Onsager's lower bound for Es⁵³⁺

Es⁵³⁺ (palladium-like einsteinium) has 46 electrons and a fixed nucleus, with H = Σᵢ(−½∇ᵢ² − 99/rᵢ) + W (continuum, nonrelativistic, atomic units), where W sums 1/rᵢⱼ over 1035 pairs. Bound its lowest energy E by replacing W with a one-electron potential.

Bounds are rounded outwards (lower ones down, upper ones up). Gaps and percentages come from the printed numbers.

The Hartree–Fock determinant [Kr] 4d¹⁰ ¹S gives E ≤ −28568. Its repulsion, 5725, is a spherical Hartree energy of 6103 less X = 378 for exchange and self-interaction. Dropping W leaves hydrogenic shells with 2, 8, 18 and 18 electrons, so E ≥ −99²(2/2 + 8/8 + 18/18 + 18/32) ≥ −34917.

Smear each electron into a unit cloud ∝ exp(−|x − xᵢ|²/s²). By Newton's theorem two clouds repel by at most 1/rᵢⱼ, and the 46 clouds minus any screening charge σ have positive Coulomb energy, a square that we drop. If σ is a sum of Gaussians with charges q and radii a,

W ≥ Σᵢu(rᵢ) − D,  u(r) = Σq erf(r/√(a² + s²))/r − 1/(√(2π)s),  D = ΣΣqq′/√(π(a² + a′²)).

The electrons are now independent, so E is at least the sum of the 46 lowest levels of −½∇² − 99/r + u, less D. One Gaussian, with q = 40.5, a = 0.12 and s = 0.036, makes u = 40.5 erf(r/√0.015696)/r − 1/(0.036√(2π)) and D = 40.5²/(0.12√(2π)) ≤ 5453.05. Sturm counts bound the levels from below, per electron: 1s² −4549.17, 2s² −901.36, 2p⁶ −893.32, 3s² −302.77, 3p⁶ −293.07, 3d¹⁰ −270.90, 4s² −153.88, 4p⁶ −149.07, 4d¹⁰ −138.89, so E ≥ −23925.02 − 5453.05 ≥ −29379.

Mean radii run from 0.015 to 0.31, so let each electron take, at each r, the allowed s that makes u largest. Each row refits the parameters (the first four rows start from the later ones), and its gap is measured from −28568.

Gaussians in σ | total charge | allowed widths | E ≥ | gap | gap/X | seconds
1 | 40.5 | 0.036 | −29379 | 811 | 2.15 | 0.5
3 | 46.1 | 0.031 | −29189 | 621 | 1.64 | 0.5
4 | 45.9 | 0.02, 0.057 | −29017 | 449 | 1.19 | 0.5
4 | 46.15 | 0.017, 0.035, 0.082 | −28970 | 402 | 1.06 | 0.7
1 | 39.1 | all | −29216 | 648 | 1.71 | 0.4
2 | 44.7 | all | −28954 | 386 | 1.02 | 0.5
3 | 45.9 | all | −28928 | 360 | 0.952 | 1
4 | 45.9 | all | −28926 | 358 | 0.947 | 2

Of the first row's gap, more Gaussians alone remove 23%, free widths alone 20%, and both 56%.

With the single width 0.031, (q, a) = (4.9, 0.039), (16.2, 0.089), (25, 0.24) gives D ≤ 5736.53 and, per electron, the lower bounds 1s² −4498.44, 2s² −881.95, 2p⁶ −866.83, 3s² −302.06, 3p⁶ −292.07, 3d¹⁰ −270.01, 4s² −144.99, 4p⁶ −140.11, 4d¹⁰ −130.25, so E ≥ −23451.54 − 5736.53 ≥ −29189.

The last row's (q, a) = (1.6, 0.014), (5.5, 0.04), (15.5, 0.097), (23.3, 0.25) gives D ≤ 5924.55 (the unrounded sum of self-energies near 72.9, 302, 988, 866 and cross terms near 234, 286, 168, 917, 571, 1520). At a few radii, with one term for each Gaussian and the smeared electron's self-energy last, adding the terms as rounded:

r | best s | u(r) | screened charge 99 − ru
0.01 | 0.010 | 94 + 148 + 179 + 105 − 40 = 486 | 94.1
0.02 | 0.013 | 69 + 137 + 176 + 105 − 31 = 456 | 89.9
0.05 | 0.022 | 31.8 + 96.6 + 162.1 + 103.4 − 18.1 = 375.8 | 80.2
0.1 | 0.036 | 16.0 + 54.5 + 128.4 + 98.9 − 11.1 = 286.7 | 70.3
0.2 | 0.065 | 8.0 + 27.5 + 76.3 + 84.6 − 6.1 = 190.3 | 60.9
0.5 | 0.18 | 3.20 + 11.00 + 30.98 + 45.59 − 2.22 = 88.55 | 54.7

Its lowest levels, beside those of the bare nucleus:

subshell | electrons | −99²/2n² | level ≥ | running sum
1s | 2 | −4901 | −4430.63 | −8861.26
2s | 2 | −1225 | −868.68 | −10598.62
2p | 6 | −1225 | −847.53 | −15683.80
3s | 2 | −545 | −297.77 | −16279.34
3p | 6 | −545 | −287.31 | −18003.20
3d | 10 | −545 | −267.51 | −20678.30
4s | 2 | −306 | −138.53 | −20955.36
4p | 6 | −306 | −133.56 | −21756.72
4d | 10 | −306 | −124.43 | −23001.02

So E ≥ −23001.02 − 5924.55 ≥ −28926, and the gap of 358 is 1.3% of the upper bound's size and 6.3% of the repulsion. Deleting each Gaussian in turn, without refitting, costs 65, 333, 1099 and 896.

Evaluating each step in the determinant splits the gap (uncertified):

source | first row | last row
smearing | 360.7 | 157.3
square: clouds about their mean | 262.8 | 197.5
square: that mean minus σ | 170.1 | 0.4
the rest: orbital relaxation, mesh and rounding | 17.4 | 2.8

The hole energy, u minus the potential of σ, stands in for exchange. Per electron:

orbital | ⟨r⟩ | s there | exchange | hole energy | ratio
1s | 0.015 | 0.012 | −35.0 | −53.8 | 1.5
2s | 0.064 | 0.026 | −14.7 | −25.5 | 1.7
2p | 0.054 | 0.023 | −14.7 | −28.3 | 1.9
3s | 0.16 | 0.053 | −7.27 | −13.3 | 1.8
3p | 0.15 | 0.050 | −7.13 | −14.1 | 2.0
3d | 0.13 | 0.044 | −7.01 | −15.1 | 2.2
4s | 0.31 | 0.10 | −3.88 | −7.22 | 1.9
4p | 0.30 | 0.096 | −3.69 | −7.42 | 2.0
4d | 0.29 | 0.093 | −3.29 | −7.61 | 2.3

Summed over the determinant's electrons, hole energies overshoot exchange by 38, 103, 135 and 72 in shells n = 1, 2, 3 and 4. The gap is 2.9 times the 4d orbital's binding energy, 122.